Temple's bound for LiHeH₂⁶⁺ as a piece of the face-centred cubic lattice

Nuclei 1–4, of charges 1, 3, 1, 2, are fixed at (0,0,0), (0,1,1), (1,1,2) and (2,2,2), in units of 1/√2. An electron in ℝ³, at distances r₁, …, r₄ from them, has H = −½Δ − 1/r₁ − 3/r₂ − 1/r₃ − 2/r₄ in atomic units. We enclose its ground energy E from a trial function's mean ⟨H⟩ and variance σ².

Bounds are rounded outwards (lower ones down, upper ones up), and gaps come from the printed numbers. Each basis's ⟨H⟩ and Eckart's numerator are rounded up, and ρ and Eckart's denominator down.

The point group is C₁, and no two sites are equivalent. The distances, which the sums use unrounded, are
site | to 1 | to 2 | to 3 | to 4 | others' charge/distance, summed | ⟨H⟩ in its 1s orbital
1 | 0 | 1 | 1.73 | 2.45 | 4.39 | −4.01
2 | 1 | 0 | 1 | 1.73 | 3.15 | −7.63
3 | 1.73 | 1 | 0 | 1 | 5.58 | −4.67
4 | 2.45 | 1.73 | 1 | 0 | 3.14 | −5.08

If ρ is at most the next level, then ⟨(H−E)(H−ρ)⟩ ≥ 0, so E ≥ ⟨H⟩ − σ²/(ρ − ⟨H⟩) once ⟨H⟩ < ρ. Birman–Schwinger with N Sturmian shells on each of the 4 sites and a bounded tail certifies these floors under the first three levels:
N | lowest | second | third | time
2 | −9.54 | −6.91 | −5.17 | 20 ms
4 | −8.09 | −5.58 | −4.07 | 40 ms
6 | −7.84 | −5.42 | −3.96 | 0.1 s
8 | −7.77 | −5.38 | −3.93 | 0.9 s
9 | −7.753 | −5.364 | −3.924 | 2.0 s
So take ρ = −5.37.

As a first trial function u, add up
3e^(−r₂²) + 10e^(−8r₂²);
e^(−8r₃²).
With T = −½Δ and V = T − H, normalized u has ⟨T⟩ = 4.18, ⟨V⟩ = 11.54, ‖Tu‖² = 58.9, 2⟨Tu,Vu⟩ = 171.4 and ⟨V²⟩ = 194.5. So ⟨H⟩ is in [−7.36, −7.35] and σ² = ‖Hu‖² − ⟨H⟩² ≈ 58.9 − 171.4 + 194.5 − 54.1, from unrounded integrals, is at most 27.9, which gives E ≥ −7.36 − 27.9/1.98 ≥ −21.5.

Now give each site Gaussians with exponents 0.2×2.5ʲ, j = 0–31 for s, 1–10 for p, 1–6 for d and 2–4 for f; the interval integrals take 4.5 s. Temple uses the Ritz vector, and Lehmann's bound is Temple's maximized over the basis, which grows in j or in angular momentum, whichever gives the smaller σ². The split is the percentage of σ² within 0.04 of a site, from 0.04 to 0.4, and beyond 0.4 (uncertified).
basis | size | ⟨H⟩ | σ² ≤ | split | Temple | Lehmann | its gap/(−E)
s, j≤3 | 16 | −7.258 | 19.9 | 38/53/9 | −17.80 | −13.50 | 81%
s, j≤6 | 28 | −7.666 | 15.2 | 86/13/1 | −14.29 | −11.20 | 46%
s, j≤10 | 44 | −7.679 | 3.19 | 94/2/4 | −9.07 | −8.77 | 14%
s, j≤15 | 64 | −7.679 | 0.491 | 64/11/25 | −7.90 | −7.89 | 2.7%
s, j≤20 | 84 | −7.6798 | 0.211 | 16/26/58 | −7.772 | −7.759 | 1.0%
sp, j≤20 | 204 | −7.7021 | 0.0451 | 71/8/21 | −7.722 | −7.721 | 0.25%
sp, j≤25 | 224 | −7.70215 | 0.0164 | 22/21/57 | −7.7092 | −7.7086 | 0.084%
spd, j≤25 | 344 | −7.70277 | 0.00443 | 73/7/20 | −7.7047 | −7.7046 | 0.024%
spd, j≤31 | 368 | −7.702777 | 0.00143 | 16/23/61 | −7.70340 | −7.70333 | 0.0072%
spdf, j≤31 | 452 | −7.702805 | 0.000485 | 46/17/37 | −7.70302 | −7.70300 | 0.0025%
In the last row Temple's bound is 0.000485/2.33 ≈ 0.00021 under ⟨H⟩, and beats the Sturmian floor −7.753.

Raising the top exponent from 1907 to 186265 divides σ² by 6.5 and lifts Temple's bound by 1.2, while the unrounded ⟨H⟩ moves by 6×10⁻⁵. A missing cusp costs variance in proportion to (charge × ψ)² at the site. The best ψ has |ψ| = 0.22 at {1}, |ψ| = 2.9 at {2}, |ψ| = 0.33 at {3} and |ψ| = 0.11 at {4}, which, counting every site, predicts shares of <1%, 100%, <1% and <1%; within 0.04 of the sites, the row s, j≤10 has <1%, 100%, <1% and <1%. In the row s, j≤6, Lehmann's vector cuts Temple's error, measured from −7.702805, 1.9-fold although only 63% of it is the wanted state; 30% is the last row's second Ritz state, at −5.34.

Leaving out some of the 452 functions moves the two unrounded bounds as follows:
left out | ⟨H⟩ rises by | Lehmann falls by
j>10 | 5.9×10⁻⁵ | 0.76
exponents up to 0.5 | 0.00017 | 0.00049
p | 0.0028 | 0.015
d | 0.00042 | 0.0033
f | 2.7×10⁻⁵ | 0.00034
those on {1} | 0.0013 | 0.013
those on {2} | 0.70 | 0.70
those on {3} | 0.0026 | 0.0077
those on {4} | 0.00084 | 0.00046

With ρ = −6.91 from N = 2, Temple's last gap would be 0.00061 in place of 0.00021. Lehmann's method with two levels under ρ = −3.93 gives E ≥ −7.70292. Its floor for the second level, with the second Ritz value, puts that level in [−5.33877, −5.33862], which is [2.36403, 2.36430] above E. By Eckart's inequality, at most (⟨H⟩ − E)/(ρ − E) ≤ 0.00012/2.33 ≤ 5.2×10⁻⁵ of the last Ritz vector's squared norm lies outside the true state. Altogether −7.70292 ≤ E ≤ −7.702805.